Quenched free energy of a disordered mixture of dimers and trimers on a chain

Rods of two and three sites cover part of an infinite chain without overlapping. A step adds a site, with weight u if a dimer starts there, v if a trimer does, or w if it is empty. Steps are independently of type A with (u, w) = (1, 4) or B with (u, w) = (4, 1), equally likely, and v = 1 throughout. Bound γ = lim ⟨ln Z⟩/N = −βf per step.

Bounds are rounded outwards (lower ones down, upper ones up), as are the least and greatest ratios below. Gaps come from the printed numbers.

The state is how many further sites are already covered, 0, 1 or 2. From the old state (row) to the new (column), the transfer matrices are A = [4 1 1; 1 0 0; 0 1 0] and B = [1 4 1; 1 0 0; 0 1 0].

By Jensen, averaging Z itself bounds γ from above: (1/2)A + (1/2)B = [5 5 2; 2 0 0; 0 2 0]/2 has the characteristic polynomial 2λ³ − 5λ² − 5λ − 2 and top eigenvalue 3.3385, so γ ≤ 1.2056. Multiplying each type's matrix by some c > 0 only adds ⟨ln c⟩ to γ, but can improve this annealed bound (Morita). Annealing shifts the types' frequencies to 0.623 and 0.377, and c = (3, 5) counters that. It gives [17 23 8; 8 0 0; 0 8 0]/2, with eigenvalue 12.5660, and subtracting (1/2) ln 3 + (1/2) ln 5 leaves γ ≤ 1.1770. Such weights on runs of 2, 3 and 4 steps give 1.17536, 1.175097 and 1.1750630. From below, ln Z is convex in the entries' logarithms, so each entry may be replaced by its geometric mean: [2 2 1; 1 0 0; 0 1 0] has eigenvalue 2.83118, and γ ≥ 1.0406.

End the product of matrices with the column e = (3, 1, 1), which doesn't change γ. A step M after the k steps W multiplies Z by a weighted mean of the ratios of WMe's components to We's, whatever came earlier. So the mean logarithms of the least and greatest ratio bound γ.
k = 0: Ae = (14, 3, 1): 1 to 14/3; Be = (8, 3, 1): 1 to 3. So ln 1 ≤ γ ≤ (1/2) ln(14/3) + (1/2) ln 3, or 0.000 ≤ γ ≤ 1.320.
k = 1: AAe = (60, 14, 3): 3 to 14/3; ABe = (36, 8, 3): 18/7 to 3; BAe = (27, 14, 3): 3 to 14/3; BBe = (21, 8, 3): 21/8 to 3. So (1/2) ln 3 + (1/4) ln(18/7) + (1/4) ln(21/8) ≤ γ ≤ (1/2) ln(14/3) + (1/2) ln 3, or 1.026 ≤ γ ≤ 1.320.
k = 2: AAAe = (257, 60, 14): 257/60 to 14/3; AABe = (155, 36, 8): 18/7 to 8/3; ABAe = (125, 27, 14): 27/8 to 14/3; ABBe = (95, 21, 8): 21/8 to 8/3; BAAe = (119, 60, 14): 30/7 to 14/3; BABe = (71, 36, 8): 18/7 to 8/3; BBAe = (86, 27, 14): 27/8 to 14/3; BBBe = (56, 21, 8): 21/8 to 8/3. So 1.145 ≤ γ ≤ 1.261.
k = 3: AAAAe = (1102, 257, 60): 257/60 to 4.288; AAABe = (664, 155, 36): 18/7 to 664/257; AABAe = (541, 125, 27): 27/8 to 541/155; AABBe = (409, 95, 21): 21/8 to 95/36; ABAAe = (550, 119, 60): 30/7 to 119/27; ABABe = (328, 71, 36): 18/7 to 71/27; ABBAe = (385, 86, 27): 27/8 to 86/21; ABBBe = (253, 56, 21): 21/8 to 8/3; BAAAe = (511, 257, 60): 257/60 to 73/17; BAABe = (307, 155, 36): 18/7 to 31/12; BABAe = (247, 125, 27): 27/8 to 247/71; BABBe = (187, 95, 21): 21/8 to 95/36; BBAAe = (373, 119, 60): 30/7 to 119/27; BBABe = (223, 71, 36): 18/7 to 71/27; BBBAe = (208, 86, 27): 27/8 to 86/21; BBBBe = (148, 56, 21): 21/8 to 8/3. The unrounded ratios give 1.145 ≤ γ ≤ 1.184.

Gaps are relative to the plain annealed bound's excess over the last row's midpoint, 0.0305.
k | sequences | γ ≥ | γ ≤ | gap | time
3 | 16 | 1.145 | 1.184 | 128% | <0.01 s
4 | 32 | 1.172 | 1.184 | 39% | <0.01 s
5 | 64 | 1.1728 | 1.1761 | 11% | <0.01 s
6 | 128 | 1.17471 | 1.17566 | 3.1% | <0.01 s
7 | 256 | 1.17489 | 1.17518 | 0.95% | <0.01 s
8 | 512 | 1.175020 | 1.175103 | 0.27% | <0.01 s
10 | 2,048 | 1.1750539 | 1.1750612 | 0.024% | <0.01 s
12 | 8,192 | 1.17505711 | 1.17505775 | 0.0021% | 0.05 s

The periodic chain AB = [5 17 4; 1 4 1; 1 0 0] grows at 1.1053 per step, below γ. Long pure stretches, with eigenvalues 4.2876 and 2.6511, give 1.2154, above γ.